²⁰F in the d5/2–s1/2–d3/2 shell model with a surface delta force, spin 0

²⁰F is modelled as one proton and three neutrons outside an inert ¹⁶O core, in the finite basis of the orbits 0d5/2, 1s1/2 and 0d3/2 at ε = 0, 0.9 and 5.1 MeV. They interact only through the surface delta force −4πA δ(Ω₁₂), with all radial integrals set to 1 and A = 1 MeV. Bound E, the lowest of the 25 levels with spin I = 0.

Bounds are rounded outwards (lower ones down, upper ones up). Gaps come from the printed numbers.

Diagonal elements of the interaction V, in MeV:
d5/2–d5/2, J = 0…5: −3.00, −1.63, −0.69, −0.91, −0.29, −1.43
d5/2–s1/2, J = 2, 3: −0.80, −2.00 (T = 0) and −1.20, 0 (T = 1)
d5/2–d3/2, J = 1…4: −3.60, −1.43, −0.74, −1.43 (T = 0) and 0, −0.34, 0, −1.14 (T = 1)
s1/2–s1/2, J = 0, 1: −1.00, −1.00
s1/2–d3/2, J = 1, 2: −2.00, −1.20 (T = 0) and 0, −0.80 (T = 1)
d3/2–d3/2, J = 0…3: −2.00, −1.20, −0.40, −1.20
Between J = 0 pairs in d5/2, s1/2, d3/2, V ≈ [−3.00, −1.73, −2.45; −1.73, −1.00, −1.41; −2.45, −1.41, −2.00].

Average over all determinants of protons (d5/2)¹, neutrons (d5/2)³. Pair counts times means of the unrounded V, isospin 0 then 1, are 1.75·(−1.286) + 4.25·(−0.600) for d5/2–d5/2. With Σε = 0, this centroid, taken without regard to spin, is −4.80.

H is the sum over 6 pairs of V + (ε₁ + ε₂)/3, whose lowest eigenvalues, with their (J, T), are at least −5.095 (0, 1), −4.906 (1, 0), −3.051 (3, 0) and −2.594 (2, 1). So E ≥ 6·(−5.095) ≥ −30.57. By Yang's bound one pair state holds at most 4·22/(2·24) = 11/6 pairs, so filling the multiplets gives E ≥ (11/2)·(−5.095) + (1/2)·(−4.906) ≥ −30.48.

Minimizing ⟨H⟩ over two-body density matrices that obey necessary conditions gives a lower bound. Coupled to good angular momentum, the matrix has 63 entries, with ⟨I²⟩ = 0 and ⟨T²⟩ ≥ 2. D, Q and G require ⟨O†O⟩ ≥ 0 for O = aa, a†a† and a†a, and T1 and T2 require ⟨O†O + OO†⟩ ≥ 0 for a†a†a† and a†a†a, in blocks labelled by the rank and isospin of O. Where a row's optimum clearly violates a block not yet imposed, one is named. The last row gives up isospin averaging, to fix exactly Z = 1 valence proton.
conditions | blocks, largest size | E ≥ | gap | violated eigenvalue | time
D | 10, 5 | −23.81 | 340% | G(1, 0): −0.33 | 20 ms
DQ | 20, 5 | −23.81 | 340% | G(1, 0): −0.33 | 30 ms
DG | 22, 8 | −16.91 | 180% | T2(5/2, 1/2): −0.044 | 70 ms
DQG | 32, 8 | −16.91 | 180% | T2(5/2, 1/2): −0.044 | 0.1 s
+T1 | 45, 22 | −16.91 | 180% | T2(5/2, 1/2): −0.044 | 0.2 s
+T2 | 60, 66 | −16.02 | 160% | – | 0.7 s
+sharp Z | 64, 130 | −12.70 | 83% | – | 14 s
From above, diagonalization (394 states, 60 ms) gives −9.12. So −12.70 ≤ E ≤ −9.12 MeV, with the lower bound from the +sharp Z row, whose own certificate isn't printed. Gaps to that upper bound are shares of 4.32 MeV, the trial state's gain below the centroid.

In the trial state, the DQG certificate's squares make up its gap of 7.79 MeV (D 55%, G 45%). Of its 12 G blocks, these matter most. Listed, from unrounded values, are the lowest eigenvalue at the DQ optimum, the MeV lost if the block is dropped, its squares' value in the trial state, and the main transitions in its leading square (where that is well determined).
block | eigenvalue | loss | value | transitions
(1, 0) | −0.33 | 1.8 | 0.62 | –
(3, 0) | −0.23 | 0.75 | 2.25 | 61% d5/2→d5/2, 17% s1/2→d5/2, 16% d5/2→s1/2
(2, 0) | −0.25 | 0.10 | 0.64 | 68% d3/2→s1/2, 13% s1/2→d3/2, 10% s1/2→d5/2

The orbits' occupations (uncertified), and the number of pairs in the fullest J = 0 isotriplet:
optimum | d5/2 | s1/2 | d3/2 | pairs
DQ | 2.71 | 0.76 | 0.52 | 4.00
DQG | 2.70 | 0.87 | 0.43 | 1.32
+T1 | 2.70 | 0.87 | 0.43 | 1.32
+T2 | 2.75 | 0.87 | 0.38 | 1.48
diagonalization | 2.13 | 1.62 | 0.25 | 0.69

The lowest level of each of these spins, with the same H, has these two lower bounds and upper bound:
I | DQG | +T2, proton number fixed exactly | E ≤
0 | −16.91 | −12.70 | −9.12
1 | −16.78 | −12.95 | −10.41
2 | −16.22 | −12.86 | −10.76
3 | −15.29 | −12.28 | −10.40
4 | −14.03 | −11.28 | −10.00
5 | −12.39 | −9.83 | −8.58
6 | −10.32 | −7.84 | −6.18
These figures can't order I = 0, 1, 3 or 4 against I = 2. Above the I = 2 level, I = 5 lies at 0.93 to 4.28 and I = 6 lies at 2.92 to 6.68 MeV.